The fifth ²D level of Fe²³⁺, by projecting the repulsion

Fe²³⁺ has three electrons around a clamped point nucleus of charge Z = 26. In the continuum, H = Σᵢ(pᵢ²/2 − 26/rᵢ) + Σᵢ<ⱼ 1/rᵢⱼ hartree. The sector ²D has spin 1/2, L = 2 and even parity, with multiplets at E₁ ≤ E₂ ≤ …. Enclose E₅.

Bounds and ranges are rounded outwards (lower ends down, upper ends up), with levels without repulsion and the blocks' levels rounded down. The shares kept and each step's gap come from the printed numbers.

Without repulsion the orbitals lie at −338/n², and ²D begins with 1s²3d at −713.556; 1s²4d at −697.125; 1s²5d at −689.52; 1s²6d at −685.389; 1s²7d at −682.898; 1s²8d at −681.282. So E₅ ≥ −682.898. As Z → ∞ the fifth level becomes 1s²7d. The hydrogenic Slater integrals of 1s²7d, in units of Z, are F⁰ = 5/8 for 1s²; F⁰ = 0.02040, G² = 1.426×10⁻⁴ for 1s7d.

For a projector P on pair functions, Cauchy–Schwarz gives 1/r₁₂ ≥ P(P r₁₂ P)⁻¹P (Bazley). With a single function this replaces ⟨1/r₁₂⟩ by 1/⟨r₁₂⟩. At Z = 26 the three pairs of 1s²7d ²D are:
pair | number | ⟨1/r₁₂⟩ | ⟨r₁₂⟩ | share kept
1s² ¹S | 1 | F⁰ = 16.25 | 0.08413 | 73%
1s7d ³D | 3/2 | F⁰ − G²/5 = 0.5297 | 2.712 | 70%
1s7d ¹D | 1/2 | F⁰ + G²/5 = 0.5311 | 2.712 | 69%
Summed over pairs, that keeps 12.6 of a repulsion of 17.3.

Let P cover all pairs from 1s, 3d–7d, so that an electron outside this set feels no repulsion. Lower all omitted orbitals of each l to the first of them, written for instance ≥8d (Fox). This comparison Hamiltonian splits into blocks. The inner block, with all three in the set, has 240 states, starting at −696.450, −682.379, −675.843, −672.291 and −670.166. The others have infinitely degenerate levels. Here are the lowest few, one for each symmetry of the core, which is named by its largest component:
1s² ¹S + ≥8d: −664.115 − 338/64 ≥ −669.397
1s + ≥2p, ≥2p: −338.000 − 338/4 − 338/4 ≥ −507.000
No such block undercuts −670.166, so E₅ ≥ −670.166.

Next we add hydrogenic shells or compact orbitals r^(l+j) exp(−52r), j = 0, 1, …, whose one-electron levels are also replaced by lower bounds. Compact (1,1) means one s and one p in all. At each step E₅ lies above the lesser of the two block columns, and below full CI in the same orbitals, all verified in interval arithmetic. Gaps are relative to 17.148, the best CI energy's rise above −682.898, and times leave out the integrals and the other moves.
step | added | states | inner block's fifth level | lowest other block | CI | gap | seconds | other moves tried, and their gaps
1 | 1s, 3d–7d | 240 | −670.166 | ¹S + ≥8d at −669.397 | −665.348 | 28% | 0.2 | –
2 | compact (1,1) | 297 | −667.112 | ¹S + ≥8d at −666.343 | −665.415 | 9.9% | 0.2 | 8d: 27%
3 | compact (2,2,1) | 608 | −666.523 | ¹S + ≥8d at −665.754 | −665.482 | 6.1% | 0.2 | 8d: 8.5%
4 | 8d | 880 | −666.480 | ¹S + ≥9d at −664.645 | −665.685 | 4.6% | 0.2 | compact (3,3,2,1): 5.0%; 4f: 6.1%
5 | compact (3,3,2,1) | 1704 | −666.307 | ¹S + ≥9d at −664.476 | −665.704 | 3.5% | 0.3 | 9d: 4.4%; 4f: 4.6%
6 | compact (5,4,3,2) | 3288 | −666.215 | ¹S + ≥9d at −664.390 | −665.711 | 2.9% | 0.6 | 9d: 3.3%; 4f: 3.5%
7 | compact (7,6,5,4,3) | 11356 | −666.103 | ¹S + ≥9d at −664.295 | −665.718 | 2.2% | 3.1 | 9d: 2.7%; 4f: 2.9%
8 | 9d | 12898 | −666.083 | ¹S + ≥10d at −663.502 | −665.740 | 2.0% | 3.7 | 4f: 2.2%
9 | 10d | 14594 | −666.075 | ¹S + ≥11d at −662.916 | −665.750 | 1.9% | 14 | 4f: 2.0%
Thus −666.075 ≤ E₅ ≤ −665.750, from step 9.

These diagnostics are uncertified, and use unrounded values. The last CI state's repulsion of 17.0 comes mainly from the pair symmetries below. The fourth column is the share that the projection misses in each step's own CI state. The last is how far the fifth inner level, whichever state that then is, falls if this symmetry's repulsion is dropped.
symmetry | pairs | repulsion | missed at steps 1–9 | fall
¹S | 1.00 | 15.9 | 27%, 6.6%, 3.4%, 3.4%, 2.5%, 1.9%, 1.3%, 1.3%, 1.3% | 15.9
³D | 1.50 | 0.769 | 33%, 33%, 31%, 15%, 13%, 9.9%, 5.5%, 4.1%, 3.5% | 0.704
¹D | 0.50 | 0.257 | 33%, 33%, 31%, 16%, 13%, 9.9%, 5.5%, 4.1%, 3.5% | 0.234
In all 0.25 is missed, 86% of it in ¹S pairs, against a last gap of 0.325. Traces aside, the CI state (in brackets, the inner block's) has 2.000 (2.000) s and 1.000 (1.000) d electrons, and in unscreened orbitals it includes 85% (91%) 1s²7d, 9.5% (4.7%) 1s²8d, 3.7% (2.5%) 1s²6d and 0.93% (0.35%) 1s²9d.

The ²D continuum starts at the lowest ¹S level of Fe²⁴⁺, which a separate calculation puts in [−659.91, −659.90]. So E₅ is bound by 5.84 to 6.18 hartree (158.9 to 168.2 eV). Step 9's other eigenvalues put E₁ in [−692.210, −691.899], E₂ in [−678.204, −677.886], E₃ in [−671.723, −671.400] and E₄ in [−668.201, −667.876]. With the inner block's next level in place of its fifth, the lower bound on E₆ first clears −665.750 at step 4, with −665.102, and reaches −664.694 at step 9, which proves E₆ − E₅ ≥ 1.056.

Beyond first order, Δ = E₅ + (99/98)Z² − 0.66577Z lies in [−0.488, −0.162]. Projection and CI at other charges give:
Si¹¹⁺, Z = 14 (1s, 3d–10d + 25 compact): E₅ in [−189.010, −188.859], Δ in [−0.331, −0.179]
Ar¹⁵⁺, Z = 18 (1s, 3d–11d + 25 compact): E₅ in [−315.704, −315.497], Δ in [−0.382, −0.174]